Three-index conditions on a few orbitals: diborane (B₂H₆) with B1–H3 at 2 Å, (6e, 6o)

The model geometry is D2h, with these bond lengths in Å: B1–H1, B1–H2, B2–H1, B2–H2 1.32; B1–H3, B1–H4, B2–H5, B2–H6 1.20. Angles: B2–H1–B1 83°, H3–B1–H1 109°. Dihedrals: B2–H1–B1–H2 0°, H3–B1–H1–B2 about 113°. From there B1–H3 is set to 2 Å, the pieces moving rigidly. H is the Coulomb Hamiltonian of 6 electrons in the 6 natural orbitals of a ¹A′ CASSCF/def2-SVP solution, with 5 inner orbitals (4 a′, 1 a″) kept full. This finite model is defined by its integrals in double precision, and its lower bounds say nothing about the continuum.

Orbitals (Cs labels; main atomic weights):
1 (a′): σ(B2–H6); H6 1s 46%, B2 2p 37%
2 (a′): σ(B1–H4); H4 1s 47%, B1 2p 30%
3 (a′): σ(B1–H3); H3 1s 54%, B1 2p 35%
4 (a′): σ*(B1–H3); H3 1s 46%, B1 2p 36%
5 (a′): σ*(B1–H4); H4 1s 36%, B1 2p 21%, H6 1s 14%
6 (a′): σ*(B2–H6); H6 1s 33%, B2 2p 20%, B2 2s 15%

The determinant Φ with occupations |222000⟩ lies at −52.6691 hartree. E is H's lowest singlet eigenvalue, in millihartree (mEh) from there, and −E will be called the correlation energy. On which orbitals must T1 and T2′ be imposed to mend the DQG lower bound?

Energy bounds are rounded outwards (lower ones down, upper ones up). The gaps and percentages that follow come from the printed numbers.

⟨H⟩ is linear in the one- and two-electron density matrices (the moments), so its minimum under conditions that every state obeys is a lower bound, here certified in interval arithmetic. The minimizing moments are called the optimum. With annihilators a, occupations n = a†a and their total N, ⟨B†B⟩ ≥ 0 for any linear combination B of monomials aa (D), a†a† (Q) or a†a (G). For aaa (T1) or a†aa (T2), the three-electron terms cancel in ⟨B†B + BB†⟩ ≥ 0. T2′ is ⟨B†B + CC†⟩ ≥ 0, where C is of type a†aa and B adds single annihilators to it. The moments are spin-invariant, and obey the sum rules ⟨X(N − 6)⟩ = ⟨XS_z⟩ = 0 for X = 1 or a†a.

Full CI (175 ¹A′ functions) gives a state Ψ with the leading weights |222000⟩ 0.924, |220200⟩ 0.059, |202020⟩ 0.0036, |022002⟩ 0.0032, |022011⟩ 0.0026, |202011⟩ 0.0023 and occupations 1.984, 1.983, 1.879, 0.121, 0.018, 0.016. Ψ proves E ≤ −66.7021 and is numerically exact, so a lower bound's gap to that is its own slack. DQG gives E ≥ −67.728 in 0.09 s, a gap of 1.0259 mEh, or 1.5% of the correlation energy.

Restricted to k orbitals, T1 and T2′ are matrices with one row for each operator, or k(2k² − k + 1) spin-adapted rows. The DQG optimum, with (uncertified) occupations 1.984, 1.982, 1.878, 0.123, 0.018, 0.016, violates them by over 10⁻⁵ on 2 of the 15 pairs, 19 of the 20 triples and 15 of the 15 quadruples of orbitals. An eigenvalue is the least value of a condition's mean square over B with coefficients of norm 1. Each line below adds the conditions on one of the most violated sets to DQG, or on all sets of a size at once, as separate matrices.
orbitals | rows | lowest eigenvalue | E ≥ | DQG gap closed
{1,2} | 14 | −0.00011 | −67.728 | 0%
{4,5} | 14 | −0.00006 | −67.728 | 0%
{3,4,5} | 48 | −0.00089 | −67.703 | 2.4%
{3,4,6} | 48 | −0.00084 | −67.696 | 3.1%
{1,2,3} | 48 | −0.00070 | −67.719 | 0.9%
{2,3,4,5} | 116 | −0.0029 | −67.458 | 26%
{2,3,4,6} | 116 | −0.0019 | −67.504 | 22%
{3,4,5,6} | 116 | −0.0016 | −67.607 | 12%
{2,3,5,6} | 116 | −0.0015 | −67.670 | 5.7%
all pairs | 210 | – | −67.728 | 0%
all triples | 960 | – | −67.596 | 13%
all quadruples | 1740 | – | −67.236 | 48%

Now grow the best of those quadruples, 2 [σ(B1–H4)], 3 [σ(B1–H3)], 4 [σ*(B1–H3)] and 5 [σ*(B1–H4)], by adding each time the orbital that exposes the lowest eigenvalue. The DQG optimum violates T1 on the set. Take B₁ = a₃↑a₂↓a₂↑ and B₂ = a₄↓a₄↑a₃↑ (braces are anticommutators).
rounded mean of | Ψ | DQG
{B₁†, B₁} = n₂↑n₂↓n₃↑ + (1−n₂↑)(1−n₂↓)(1−n₃↑) = 1 − n₂↑ − n₂↓ − n₃↑ + n₂↑n₂↓ + n₂↑n₃↑ + n₂↓n₃↑ | 0.9314 | 0.9335
{B₂†, B₂} = n₃↑n₄↑n₄↓ + (1−n₃↑)(1−n₄↑)(1−n₄↓) | 0.0003 | 0.0002
{B₁†, B₂} = [n₃↑ + (1−n₃↑)]a†₂↑a†₂↓a₄↓a₄↑ = a†₂↑a†₂↓a₄↓a₄↑ | −0.0080 | −0.0225
In the last column the cross term's size exceeds the Cauchy–Schwarz limit √(0.9335×0.0002) = 0.0137. For B = B₁ + 28B₂, ⟨B†B + BB†⟩ = 0.9335 + 784×0.0002 − 56×0.0225 = −0.1697, against 0.7186 in Ψ.
The DQG optimum violates T2′ on the set. Take B₁ = a†₃↓a₄↓a₂↑ and B₂ = a†₃↓a₅↓a₃↑.
rounded mean of | Ψ | DQG
{B₁†, B₁} = n₂↑(1−n₃↓)n₄↓ + (1−n₂↑)n₃↓(1−n₄↓) = n₃↓ − n₂↑n₃↓ + n₂↑n₄↓ − n₃↓n₄↓ | 0.0668 | 0.0654
{B₂†, B₂} = n₃↑(1−n₃↓)n₅↓ + (1−n₃↑)n₃↓(1−n₅↓) | 0.0005 | 0.0001
{B₁†, B₂} = [(1−n₃↓) + n₃↓]a†₂↑a†₄↓a₅↓a₃↑ = a†₂↑a†₄↓a₅↓a₃↑ | −0.0022 | −0.0060
In the last column the cross term's size exceeds the Cauchy–Schwarz limit √(0.0654×0.0001) = 0.0026. For B = B₁ + 8B₂, ⟨B†B + BB†⟩ = 0.0654 + 64×0.0001 − 16×0.0060 = −0.0242, against 0.0636 in Ψ. With 116 rows on {2,3,4,5} (0.2 s), E ≥ −67.458: 26% of the DQG gap is closed.

Adding orbital 1 or 6 would expose an eigenvalue of −0.0016 or −0.0017, so 6 [σ*(B2–H6)] is next. The previous optimum violates T1 on the enlarged set. Take B₁ = a₆↑a₄↑a₂↑ and B₂ = a₅↑a₄↑a₂↑.
rounded mean of | Ψ | optimum
{B₁†, B₁} = n₂↑n₄↑n₆↑ + (1−n₂↑)(1−n₄↑)(1−n₆↑) = 1 − n₂↑ − n₄↑ − n₆↑ + n₂↑n₄↑ + n₂↑n₆↑ + n₄↑n₆↑ | 0.00574 | 0.00488
{B₂†, B₂} = n₂↑n₄↑n₅↑ + (1−n₂↑)(1−n₄↑)(1−n₅↑) | 0.00237 | 0.00162
{B₁†, B₂} = [n₂↑n₄↑ − (1−n₂↑)(1−n₄↑)]a†₆↑a₅↑ = −(1 − n₂↑ − n₄↑)a†₆↑a₅↑ | −0.00331 | −0.00307
In the last column the cross term's size exceeds the Cauchy–Schwarz limit √(0.00488×0.00162) = 0.00281. For B = B₁ + 2B₂, ⟨B†B + BB†⟩ = 0.00488 + 4×0.00162 − 4×0.00307 = −0.00092, against 0.00198 in Ψ.
The previous optimum violates T2′ on the enlarged set. Take B₁ = a†₃↓a₆↑a₂↑, B₂ = a†₃↓a₅↑a₂↑ and B₃ = a†₆↓a₆↑a₅↑.
rounded mean of | Ψ | optimum
{B₁†, B₁} = n₂↑(1−n₃↓)n₆↑ + (1−n₂↑)n₃↓(1−n₆↑) = n₃↓ − n₂↑n₃↓ + n₂↑n₆↑ − n₃↓n₆↑ | 0.00598 | 0.00516
{B₂†, B₂} = n₂↑(1−n₃↓)n₅↑ + (1−n₂↑)n₃↓(1−n₅↑) | 0.00272 | 0.00195
{B₃†, B₃} = n₅↑n₆↑(1−n₆↓) + (1−n₅↑)(1−n₆↑)n₆↓ | 0.00034 | 0.00029
{B₁†, B₂} = [n₂↑(1−n₃↓) − (1−n₂↑)n₃↓]a†₆↑a₅↑ = (n₂↑ − n₃↓)a†₆↑a₅↑ | −0.00320 | −0.00299
{B₁†, B₃} = [n₆↑ + (1−n₆↑)]a†₂↑a†₆↓a₅↑a₃↓ = a†₂↑a†₆↓a₅↑a₃↓ | 0.00023 | 0.00027
{B₂†, B₃} = −[n₅↑ + (1−n₅↑)]a†₂↑a†₆↓a₆↑a₃↓ = −a†₂↑a†₆↓a₆↑a₃↓ | −0.00018 | −0.00056
For B = B₁ + 2B₂ + 2B₃, the last column gives ⟨B†B + BB†⟩ = 0.00516 + 4×0.00195 + 4×0.00029 − 4×0.00299 + 4×0.00027 − 8×0.00056 = −0.00124, against 0.00490 in Ψ. With 230 rows on {2,3,4,5,6} (0.3 s), E ≥ −67.150: 56% of the DQG gap is closed.

Orbital 1 [σ(B2–H6)] comes last. The previous optimum violates T1 on the enlarged set. Take B₁ = a₅↑a₃↑a₁↑, B₂ = a₆↑a₃↑a₂↑ and B₃ = a₆↑a₃↑a₁↑.
rounded mean of | Ψ | optimum
{B₁†, B₁} = n₁↑n₃↑n₅↑ + (1−n₁↑)(1−n₃↑)(1−n₅↑) = 1 − n₁↑ − n₃↑ − n₅↑ + n₁↑n₃↑ + n₁↑n₅↑ + n₃↑n₅↑ | 0.00574 | 0.00533
{B₂†, B₂} = n₂↑n₃↑n₆↑ + (1−n₂↑)(1−n₃↑)(1−n₆↑) | 0.00521 | 0.00394
{B₃†, B₃} = n₁↑n₃↑n₆↑ + (1−n₁↑)(1−n₃↑)(1−n₆↑) | 0.00237 | 0.00216
{B₁†, B₂} = [n₃↑ + (1−n₃↑)]a†₁↑a†₅↑a₆↑a₂↑ = a†₁↑a†₅↑a₆↑a₂↑ | 0.00099 | 0.00070
{B₁†, B₃} = [n₁↑n₃↑ − (1−n₁↑)(1−n₃↑)]a†₅↑a₆↑ = −(1 − n₁↑ − n₃↑)a†₅↑a₆↑ | 0.00331 | 0.00307
{B₂†, B₃} = [n₃↑n₆↑ − (1−n₃↑)(1−n₆↑)]a†₂↑a₁↑ = −(1 − n₃↑ − n₆↑)a†₂↑a₁↑ | −0.00096 | −0.00133
For B = B₁ − B₂ − 2B₃, the last column gives ⟨B†B + BB†⟩ = 0.00533 + 0.00394 + 4×0.00216 − 2×0.00070 − 4×0.00307 − 4×0.00133 = −0.00109, against 0.00137 in Ψ.
The previous optimum violates T2′ on the enlarged set. Take B₁ = a†₄↓a₅↑a₁↑, B₂ = a†₄↓a₆↑a₁↑ and B₃ = a†₁↓a₂↑a₁↑.
rounded mean of | Ψ | optimum
{B₁†, B₁} = n₁↑(1−n₄↓)n₅↑ + (1−n₁↑)n₄↓(1−n₅↑) = n₄↓ − n₁↑n₄↓ + n₁↑n₅↑ − n₄↓n₅↑ | 0.00562 | 0.00502
{B₂†, B₂} = n₁↑(1−n₄↓)n₆↑ + (1−n₁↑)n₄↓(1−n₆↑) | 0.00249 | 0.00236
{B₃†, B₃} = n₁↑(1−n₁↓)n₂↑ + (1−n₁↑)n₁↓(1−n₂↑) | 0.00016 | 0.00016
{B₁†, B₂} = [n₁↑(1−n₄↓) − (1−n₁↑)n₄↓]a†₅↑a₆↑ = (n₁↑ − n₄↓)a†₅↑a₆↑ | 0.00325 | 0.00303
{B₁†, B₃} = [n₁↑ + (1−n₁↑)]a†₁↓a†₅↑a₄↓a₂↑ = a†₁↓a†₅↑a₄↓a₂↑ | −0.00018 | −0.00014
{B₂†, B₃} = [n₁↑ + (1−n₁↑)]a†₁↓a†₆↑a₄↓a₂↑ = a†₁↓a†₆↑a₄↓a₂↑ | −0.00012 | −0.00056
For B = B₁ − 2B₂ − 3B₃, the last column gives ⟨B†B + BB†⟩ = 0.00502 + 4×0.00236 + 9×0.00016 − 4×0.00303 + 6×0.00014 − 12×0.00056 = −0.00210, against 0.00366 in Ψ. With 402 rows on {1,2,3,4,5,6} (1.1 s), E ≥ −66.7099: 99.2% of the DQG gap is closed, and 0.0078 mEh (0.012% of the correlation energy) is left.

Leaving one orbital out loses part of the full gain, from DQG to T1 and T2′ on all orbitals:
orbital | occupation in Ψ | E ≥ | share of the full gain lost
1 [σ(B2–H6)] | 1.984 | −67.150 | 43%
2 [σ(B1–H4)] | 1.983 | −67.468 | 74%
3 [σ(B1–H3)] | 1.879 | −67.418 | 70%
4 [σ*(B1–H3)] | 0.121 | −67.465 | 74%
5 [σ*(B1–H4)] | 0.018 | −67.354 | 63%
6 [σ*(B2–H6)] | 0.016 | −67.276 | 56%

So 5 of the 6 orbitals, with 57% of the rows, bring 57% of what all 6 gain.